Quantum Max Cut on a graph with 7 vertices and 15 edges

On 7 qubits, hᵢⱼ = (1 − SWAPᵢⱼ)/2 projects on a singlet. Bound the top eigenvalue λ of Σ hᵢⱼ over the 15 edges 1–2, 1–4, 1–6, 2–3, 2–4, 2–5, 2–6, 2–7, 3–4, 3–6, 4–5, 4–6, 4–7, 5–6, 6–7.

Bounds are rounded outwards (lower ones down, upper ones up). Percentages come from the printed bounds, and the share of λ that the matching achieves is rounded down.

Any state's score bounds λ from below. A maximum cut, {1,3,5,7} | {2,4,6}, misses 2–4, 2–6, 4–6, and scores 12/2 as a product state. Singlets on the matching 2–7, 3–6, 4–5 leave 1/4 on the other edges, and score 3 + 12/4 = 6.

From above, a star of d edges has Σh ≤ (d+1)/2, so the positive parts of 2⟨h⟩ − 1 form a fractional matching. Its dual, yᵢ + yⱼ ≥ 1 with y = 1 on {2,4,6} (0 elsewhere), gives λ ≤ (15 + 3)/2 = 9.

Squares of Hermitian operators are nonnegative, and expand by h² = h and {hᵢⱼ, hᵢₖ} = (hᵢⱼ + hᵢₖ − hⱼₖ)/2. Images are under the 144 symmetries generated by (5 7), (4 6), (3 5), (2 4) and (1 3).
  (5 − 2(h₁₂ + h₂₃ + h₂₅ + h₂₇) − 3(h₂₄ + h₂₆))² ≤ 25 − 4(h₁₂ + h₂₃ + h₂₅ + h₂₇) − 4.5(h₂₄ + h₂₆ + h₄₆) − 3(h₁₄ + h₁₆ + h₃₄ + h₃₆ + h₄₅ + h₄₇ + h₅₆ + h₆₇) (non-edges dropped), weight 1, 3 images
The weighted sum is ≥ 0, with constant 3×25 = 75. Dropping non-edges, each coefficient of −h should reach 10:
  12 edges like 1–2: 4 + 2×3 = 10
  2–4, 2–6, 4–6: 3×4.5 = 13.5
So λ ≤ 75/10 = 7.5.

An eigenstate of total spin 1/2 attains this, so λ = 7.5 exactly, and the stars are 20% off. At level k of a hierarchy, a semidefinite program finds the best sum of squares of degree-k polynomials in Paulis or swaps:
  Pauli level 1 (3 moments): λ ≤ 10.5001, 40% off
  swap level 1 (8 moments): λ ≤ 7.50001, <0.001% off

Total spin 7/2 scores 0. For each lower total spin S, the top eigenvalue, and its bound from swap level 1 with ⟨hS²⟩ = S(S+1)⟨h⟩ imposed:
  S = 5/2, irrep [6,1], dimension 7 − 1 = 6: 3.5; bound 3.501
  S = 3/2, irrep [5,2], dimension 21 − 7 = 14: 6; bound 6.001
  S = 1/2, irrep [4,3], dimension 35 − 21 = 14: 7.5; bound 7.501
Only S = 1/2 has a bound reaching λ.

By the printed squares alone, the matching achieves 6/7.5 ≥ 80.0% of λ.